Building Bazley's bound for ¹Σg⁺, ³Σu⁺ and ¹Σu⁺ in He₃⁴⁺ (line, R = 2 bohr)

Two electrons move in the continuum around fixed nuclei: He(1), He(2) and He(3) lie on a line in that order, with spacing R, where R = 2. In atomic units Ĥ = h₁ + h₂ + 1/r₁₂, with h = −∇²/2 − 2/r_He(1) − 2/r_He(2) − 2/r_He(3). Energies omit the nuclear repulsion, 2·4/2 + 4/4 = 5. The point group is D∞h, of whose rotations about the z axis only multiples of 45° are used to sort the states. In each of the sectors ¹Σg⁺ (totally symmetric), ³Σu⁺ (transforming like z) and ¹Σu⁺, the levels are E₀ ≤ E₁ ≤ …, with each multiplet counted once. Which configurations carry the lower bound on E₀?

Bounds are rounded outwards (lower ones down, upper ones up). Gaps and percentages come from the printed numbers.

The states of h below −1.11 are counted by the eigenvalues above 1 of its Birman–Schwinger kernel. Expanding that in 1518 Sturmians, with a bound on the rest, shows that eigenvalue number 18 is at most 0.971, so there are only 17: 4×σg + 3×σu + 3×πu + πg + δg. Gaussian orbitals |i⟩ approximate those, and σg + πg + σu + πu more, marked °, allow for correlation. Bounds on their residuals prove h ≥ Σ eᵢ|i⟩⟨i| − 1.11(1 − P), where P projects on all 23. These are the main ones used below, with their radius about the centre of charge, their mean inverse distance from each kind of centre (which shows where they sit) and their e:

orbital | √⟨r²⟩ | ⟨1/r_He(1)⟩ | ⟨1/r_He(2)⟩ | e
1σg | 1.07 | 0.59 | 1.79 | −4.063
1σu | 2.04 | 1.12 | 0.54 | −3.536
2σg | 1.99 | 1.09 | 0.83 | −3.349
1πu | 1.89 | 0.45 | 0.68 | −2.134
2σu | 2.0 | 0.63 | 0.72 | −1.824
3σg | 2.4 | 0.42 | 0.66 | −1.787
1πg | 2.5 | 0.48 | 0.46 | −1.705
3σu | 3.4 | 0.44 | 0.34 | −1.457
5σg° | 2.2 | 0.70 | 1.41 | −0.882
4σu° | 2.6 | 0.74 | 0.66 | −0.877

Without repulsion a configuration has its bare energy, the sum of its e. A state with an electron outside P is only known to lie above −4.063 − 1.11 = −5.173, a ceiling on every bound from these orbitals. Bazley's projection restores part of the repulsion: by Cauchy–Schwarz, 1/r₁₂ is at least the operator that is (Q r₁₂ Q)⁻¹ on a set Q of configurations and 0 elsewhere, so that replacement lowers every level. A bound is set either by an eigenvalue of the matrix inside Q or by something left outside. Q starts from the lowest configuration. Each later step adds the lowest one outside if that holds the bound down, and otherwise the one that gains most at that step. The first few give a certificate: with their bare energies D on a diagonal and a rounded matrix M ≥ Q r₁₂ Q, completing squares in D + M⁻¹ − x leaves as many negative ones as there are eigenvalues below x. That is done with the exact M⁻¹ and shown rounded, without terms under 0.0005, and rounding M and x can leave it a little below the table's row for the same configurations. The conclusions use each table's last row, and not these short certificates.

¹Σg⁺ has 5·6/2 (σg⊗σg) + 4·5/2 (σu⊗σu) + 4·5/2 (πu⊗πu) + 2·3/2 (πg⊗πg) + 1·2/2 (δg⊗δg) = 39 configurations. From above, 256 correlated Gaussians give −7.3045, which leaves 0.8215 to recover from bare (1σg)².

added to Q | its bare energy | bound set by | E₀ ≥ | recovered
(1σg)² | −4.063 − 4.063 = −8.126 | 1σg 2σg | −7.412 | 86.9%
1σg 2σg | −4.063 − 3.349 = −7.412 | Q's matrix | −7.378 | 91.1%
1σg 3σg | −4.063 − 1.787 = −5.850 | Q's matrix | −7.370 | 92.0%
(1σu)² | −3.536 − 3.536 = −7.072 | Q's matrix | −7.363 | 92.9%
(2σg)² | −3.349 − 3.349 = −6.698 | Q's matrix | −7.359 | 93.4%
1σg 5σg° | −4.063 − 0.882 = −4.945 | Q's matrix | −7.356 | 93.7%
(1πu)² | −2.134 − 2.134 = −4.268 | Q's matrix | −7.354 | 94.0%
all 39 |  | Q's matrix | −7.338 | 95.9%

For the first three, with x = −7.372:

rows of M | rows of M⁻¹, to four decimals | diagonal of D + M⁻¹ − x
1.329  −0.509  −0.231 | 0.8547  0.2256  0.0913 | 0.1007
−0.509  1.970  −0.102 | 0.2256  0.5683  0.0456 | 0.5283
−0.231  −0.102  2.415 | 0.0913  0.0456  0.4247 | 1.9467

The quadratic form is about 1.947(v₃ + 0.047v₁ + 0.023v₂)² + 0.527(v₂ + 0.424v₁)² + 0.0017v₁². Outside Q nothing is below (1σu)² at −7.072, so E₀ ≥ −7.372, against the table's −7.370.

³Σu⁺ has 5·4 (σg⊗σu) + 4·2 (πu⊗πg) = 28 configurations. From above, 256 correlated Gaussians give −7.1527, which leaves 0.4463 to recover from bare 1σg 1σu.

added to Q | its bare energy | bound set by | E₀ ≥ | recovered
1σg 1σu | −4.063 − 3.536 = −7.599 | Q's matrix | −7.187 | 92.3%
1σu 2σg | −3.536 − 3.349 = −6.885 | Q's matrix | −7.175 | 95.0%
2σg 2σu | −3.349 − 1.824 = −5.173 | Q's matrix | −7.170 | 96.1%
1σg 2σu | −4.063 − 1.824 = −5.887 | Q's matrix | −7.167 | 96.8%
2σg 4σu° | −3.349 − 0.877 = −4.226 | Q's matrix | −7.165 | 97.2%
1σg 3σu | −4.063 − 1.457 = −5.520 | Q's matrix | −7.164 | 97.5%
1πu 1πg | −2.134 − 1.705 = −3.839 | Q's matrix | −7.163 | 97.7%
all 28 |  | Q's matrix | −7.161 | 98.1%

For the first three, with x = −7.172:

rows of M | rows of M⁻¹, to four decimals | diagonal of D + M⁻¹ − x
2.43  −0.69  −0.22 | 0.4440  0.0958  0.0587 | 0.0170
−0.69  3.59  −0.64 | 0.0958  0.3115  0.0813 | 0.5985
−0.22  −0.64  2.71 | 0.0587  0.0813  0.3930 | 2.3920

The quadratic form is about 2.392(v₃ + 0.025v₁ + 0.034v₂)² + 0.596(v₂ + 0.157v₁)² + 0.0008v₁². Outside Q nothing is below 1σg 2σu at −5.887, so E₀ ≥ −7.172, against the table's −7.170.

¹Σu⁺ has 5·4 (σg⊗σu) + 4·2 (πu⊗πg) = 28 configurations. From above, 256 correlated Gaussians give −7.0054, which leaves 0.5936 to recover from bare 1σg 1σu.

added to Q | its bare energy | bound set by | E₀ ≥ | recovered
1σg 1σu | −4.063 − 3.536 = −7.599 | Q's matrix | −7.064 | 90.1%
1σg 2σu | −4.063 − 1.824 = −5.887 | Q's matrix | −7.045 | 93.3%
1σu 2σg | −3.536 − 3.349 = −6.885 | Q's matrix | −7.039 | 94.3%
1σg 4σu° | −4.063 − 0.877 = −4.940 | Q's matrix | −7.037 | 94.7%
1σg 3σu | −4.063 − 1.457 = −5.520 | Q's matrix | −7.034 | 95.2%
1πu 1πg | −2.134 − 1.705 = −3.839 | Q's matrix | −7.032 | 95.5%
1σu 3σg | −3.536 − 1.787 = −5.323 | Q's matrix | −7.031 | 95.7%
all 28 |  | Q's matrix | −7.026 | 96.5%

For the first three, with x = −7.04:

rows of M | rows of M⁻¹, to four decimals | diagonal of D + M⁻¹ − x
1.867  −0.421  −0.425 | 0.5978  0.1005  0.1735 | 0.0388
−0.421  1.997  0.294 | 0.1005  0.5350  −0.0885 | 1.6880
−0.425  0.294  1.294 | 0.1735  −0.0885  0.8499 | 1.0049

The quadratic form is about 1.688(v₂ + 0.060v₁ − 0.052v₃)² + 1.000(v₃ + 0.179v₁)² + 0.0008v₁². Outside Q nothing is below 1σg 3σu at −5.520, so E₀ ≥ −7.04, against the table's −7.039.

Taking out of the full Q every configuration with an orbital of one symmetry lowers the bounds by:

orbitals | ¹Σg⁺ | ³Σu⁺ | ¹Σu⁺
σg | 0.788 (to bare (1σg)²) | 0.438 (to bare 1σg 1σu) | 0.573 (to bare 1σg 1σu)
σu | 0.015 | 0.438 (to bare 1σg 1σu) | 0.573 (to bare 1σg 1σu)
πu | 0.011 | 0.002 | 0.005
πg | 0.001 | 0.002 | 0.005
δg | under 0.001 | unused | unused

The full bounds took 24 s. In the vector that attains each (uncertified), the slack comes from the projected repulsion and from replacing h by e. Those two parts reach from the unrounded bound up to that vector's own true energy, and so need not add up to the gap to the Gaussians' upper bound. That gap is also given relative to the ionization energy (the ion's ground energy, from a separate trial function, less this level's upper bound: −4.062 + 7.304 = 3.242 for ¹Σg⁺, −4.062 + 7.152 = 3.090 for ³Σu⁺, −4.062 + 7.005 = 2.943 for ¹Σu⁺).

sector | leading weights | true − projected repulsion | ⟨h₁ + h₂⟩ − bare | gap
¹Σg⁺ | (1σg)² 0.795, 1σg 2σg 0.173, (1σu)² 0.026 | 0.6687 − 0.6266 = 0.0421 | 0.0020 | 0.0335 (1.0%)
³Σu⁺ | 1σg 1σu 0.971, 1σu 2σg 0.026, 1σg 2σu 0.00092 | 0.4225 − 0.4153 = 0.0072 | 0.0018 | 0.0083 (0.27%)
¹Σu⁺ | 1σg 1σu 0.959, 1σu 2σg 0.033, 1σg 2σu 0.0057 | 0.5612 − 0.5365 = 0.0247 | 0.0021 | 0.0206 (0.70%)